Bounds on the charge gap of a C₁₂H₁₂ hydrocarbon with one octagon in the Pariser–Parr–Pople model

The molecule is C₁₂H₁₂, with the SMILES C=C1C=CC(=C)C(=C)C=CC1=C. Its 12 carbons, numbered in that order, have one π orbital each, and the 12 bonds are 1–2–3–4–5–6, 7–8, 9–10–11–12, 2–11, 5–7 and 7–9. The Hamiltonian is H = −Σ tᵢⱼhᵢⱼ + U Σ nᵢ↑nᵢ↓ + Σ Vᵢⱼ(nᵢ − 1)(nⱼ − 1), where hᵢⱼ = Σσ (c†ᵢσ cⱼσ + h.c.) hops along a bond. The hopping tᵢⱼ is 2.2 eV on 2–3, 2–11, 4–5, 5–7, 7–9 and 10–11, and 2.6 eV on the other bonds, with U = 11.26 eV. The geometry is idealized as flat, with bonds of 1.4 Å, regular rings and radial bonds from the rings. The last sum has each pair of atoms once. At r Å apart, Vᵢⱼ is Ohno's form U/√(1 + (Ur/14.4)²) rounded to 0.01 eV, which at the shortest distances gives 7.59 eV at 1.40 Å, 5.42 eV at 2.33 Å and 5.17 eV at 2.472 Å.

E(N) is the lowest energy of this finite lattice model with N π electrons and any spin. We bound Δ = E(13) + E(11) − 2E(12), the model's ionization energy less its electron affinity.

Bounds are rounded outwards (lower ones down, upper ones up). Differences and percentages come from the printed numbers.

The Hückel levels are ±5.2833, ±4.4192, ±3.7620, ±2.0815, ±1.5982 and ±1.0572 eV, so 12 free electrons close a shell below a gap of 2.1144 eV. Atom by atom, the frontier orbitals are (0.41, 0.17, −0.24, −0.24, 0.17, 0.41, −0.17, −0.41, 0.24, 0.24, −0.17, −0.41) at −1.0572 eV and (0.41, −0.17, −0.24, 0.24, 0.17, −0.41, 0.17, −0.41, 0.24, −0.24, −0.17, 0.41) at 1.0572 eV. The interaction alone is least for occupations such as 111111111110, 111111111111 and 211111111111, with 11, 12 and 13 electrons. The graph is bipartite, so particle–hole symmetry gives E(13) = E(11) + 11.26 eV.

energy | N = 11 | N = 12 | N = 13 | second difference
free electrons | −35.3456 | −36.4028 | −35.3456 | 2.1144
least interaction energy | 0 | 0 | 11.26 | 11.26
best determinant found (upper bounds) | −26.021 | −24.245 | −14.761 | 7.708
Lanczos vector (upper bounds) | −27.737 | −26.185 | −16.477 | 8.156

The Lanczos vectors have spins 1/2, 0 and 1/2. To prove Δ > 0, lower bounds on E(11) and E(13) must add up to more than 2×(−26.185) = −52.370 eV. For each N we minimize ⟨H⟩ over moments for which ⟨A†B⟩ is a positive semidefinite matrix and ⟨A†(Σnᵢ − N)⟩ = 0, averaging over the four permutations of the atoms that preserve H, and verify the dual solution in interval arithmetic. For N = 11 and 13 every multiplet has a member with total Sᶻ = ½, so that is fixed too. Rung 0 draws A and B from 1, cᵢσ, nᵢ, nᵢ↑nᵢ↓, cᵢ↑cᵢ↓ and the spins Sᵢ, and each later rung adds a family, all together with adjoints, spin-rotated images and i ↔ j.

rung | added | most moments | seconds | E(11) ≥ | E(12) ≥ | E(13) ≥ | Δ ≥ | Δ ≤
0 | – | 255 | 0.6 | −37.192 | −36.403 | −25.932 | −10.754 | 28.592
1 | nᵢ↓cᵢ↑ on the 12 atoms | 363 | 0.7 | −32.953 | −30.402 | −21.693 | −2.276 | 16.590
2 | c†ᵢσ cⱼσ′ and cᵢσ cⱼσ′ on the 12 bonds | 965 | 6.6 | −29.814 | −27.451 | −18.554 | 4.002 | 10.688
3 | Sᶻᵢcⱼ↑ + S⁻ᵢcⱼ↓ on the 12 bonds | 1321 | 9.9 | −29.348 | −26.998 | −18.088 | 4.934 | 9.782
4 | nᵢcⱼ↑ on the 12 bonds | 1893 | 20 | −28.984 | −26.726 | −17.724 | 5.662 | 9.238
5 | c†ⱼ↓cᵢ↑cᵢ↓ on the 12 bonds | 2657 | 47 | −28.822 | −26.634 | −17.562 | 5.986 | 9.054
6 | Sᶻᵢcₖ↑ + S⁻ᵢcₖ↓ on the 16 pairs i, k two bonds apart | 4092 | 149 | −28.717 | −26.574 | −17.457 | 6.196 | 8.934

Rung 2 is the first to prove Δ > 0. By the last, 12 electrons are favoured over both 11 and 13 for every chemical potential between −26.185 + 28.717 = 2.532 and −17.457 + 26.185 = 8.728 eV. From rung 2 on, the interaction provably widens the free gap of 2.1144 eV. The last brackets on the three energies are 0.980, 0.389 and 0.980 eV wide, which makes that on Δ 2.738 eV wide, or 34% of the trial states' |Δ|.

Rung 5 gives these bounds when it is told less about the sector.

rung 5 with | E(11) ≥ | E(12) ≥ | E(13) ≥ | Δ ≥ | Δ ≤
no condition on Sᶻ | −28.973 | −26.634 | −17.713 | 5.684 | 9.054
only ⟨Σnᵢ⟩ = N | −28.973 | −26.634 | −17.713 | 5.684 | 9.054

These are some of the last rung's uncertified moments, with the symmetry-averaged trial states' in brackets.

moment | N = 11 | N = 12 | N = 13
⟨n₁⟩ | 0.830 (0.820) | 1.000 (1.000) | 1.170 (1.180)
⟨n₂⟩ | 0.987 (0.989) | 1.000 (1.000) | 1.012 (1.011)
⟨n₃⟩ | 0.933 (0.941) | 1.000 (1.000) | 1.067 (1.059)
Σ⟨nᵢ↑nᵢ↓⟩ | 1.768 (1.855) | 2.132 (2.148) | 2.768 (2.856)